Closed-walk bounds for the Γ-matrix Kitaev model on the rectangular lattice, K = (3, 1)

Spins 3/2, each with five anticommuting Hermitian matrices Γ that square to 1, sit on the infinite rectangular lattice (a square lattice of coupled chains). Its 2D cell has one site (A), and A(1,0) is A shifted by (1,0) cells. Each cell's two bonds form two symmetry classes:
class 1, K₁ = 3: A–A(1,0) (making chains)
class 2, K₂ = 1: A–A(0,1) (making chains)
A site uses a different Γ for each of its bonds in H = Σ K ΓᵢΓⱼ. Bound the ground-state energy per site, e, without assuming a flux sector.

Bounds are rounded outwards (lower ones down, upper ones up), and any percentage after “over” down. Gaps come from the printed bounds.

Kitaev's mapping turns H into free Majorana fermions with conserved bond signs uᵢⱼ = −uⱼᵢ = ±1. For the best signs, e = −⟨|ε|⟩/2, averaged over the eigenvalues ε of Mᵢⱼ = iKuᵢⱼ. Row sums show |ε| ≤ 8. The moments μₙ = ⟨εⁿ⟩ count closed walks, and odd loops cancel against their reverses. Let w₁, w₂, w₃ be the mean product of iu around these loops, from −1 (π flux) to 1:
w₁: A–A(1,0)–A(1,1)–A(0,1), one square a cell
w₂: A–A(1,0)–A(2,0)–A(2,1)–A(1,1)–A(0,1), one hexagon a cell
w₃: A–A(1,0)–A(1,1)–A(1,2)–A(0,2)–A(0,1), one hexagon a cell
With ΣK² = 20 at A,
  μ₂ = 20
  μ₄ = 636 + 72w₁
  μ₆ = 23240 + 6480w₁ + 972w₂ + 108w₃
  μ₈ = 913012 + 430560w₁ + 107568w₂ + 15408w₃ + 23472v
where −1 ≤ v ≤ 1 averages the nine further loops a cell that 8 steps can trace.

Cauchy–Schwarz gives e ≥ −√μ₂/2 ≥ −2.2361. An even polynomial that touches t = |ε| from above at 3 and 6 uses more:
  32076 + 6075t² − 108t⁴ + t⁶ − 26244t = (t − 3)²(t − 6)²(99 + 18t + t²) ≥ 0.
Averaging gives 26244⟨|ε|⟩ ≤ 108128 − 1296w₁ + 972w₂ + 108w₃, which is at most 110504, at w₁ = −1, w₂ = 1 and w₃ = 1. So e ≥ −13813/6561 > −2.1054.

For a trial sector, take u = 1 along each bond as listed, but −1 on A(0,1)–A(0,2), repeated by (1,1) and (1,−1). Then w₁ = −1, w₂ = 1 and w₃ = 1, and this sector has μ₄ = 564 and μ₆ = 17840. Hölder's inequality gives e ≤ −√(μ₂³/μ₄)/2 ≤ −1.8831, and polynomials under |ε| of degree 8, 12 and 60 give −2.0182, −2.0536 and −2.0771. An uncertified band sum is −2.0775.

Any even polynomial above |ε| on [0, 8] bounds e from below once every loop is given its worst flux. A linear program picks one of each degree, and Sturm's theorem checks it. The last two columns describe the uncertified optimum, and like the gap they use the loop relations.
degree | loop types | e ≥ | with loop relations | relative gap to −2.0771 | touches at t | w₁, w₂, w₃
2 | 0 | −2.2361 | −2.2361 | 7.7% | 4.5 | –
4 | 1 | −2.1719 | −2.1719 | 4.6% | 4.0, 8.0 | −1
6 | 3 | −2.1025 | −2.1025 | 1.2% | 2.7, 5.7 | −1, 1, 1
8 | 8 | −2.1020 | −2.0968 | 0.95% | 2.5, 5.6, 8.0 | −1, 1, 1
10 | 26 | −2.0979 | −2.0862 | 0.44% | 2.1, 4.7, 6.1 | −0.98, 1, 1
12 | 95 | −2.0979 | −2.0846 | 0.36% | 2.0, 4.3, 5.9, 8.0 | −1, 1, 1
The 9754 loop relations at degree 12 are among the linear inequalities that follow when two loops' signs fix that of a third.

The best lower bound is the table's entry for degree 12 with loop relations, from a separate polynomial that isn't printed. So −2.0846 ≤ e ≤ −2.0771. At degree 12 with the loop relations, w₁ ≥ −0.81 would force e ≥ −2.0770, so over 90% of those squares have π flux; and w₂ ≤ 0.79 would force e ≥ −2.0768, so over 89% of those hexagons have zero flux; and w₃ ≤ 0.62 would force e ≥ −2.0770, so over 81% of those hexagons have zero flux.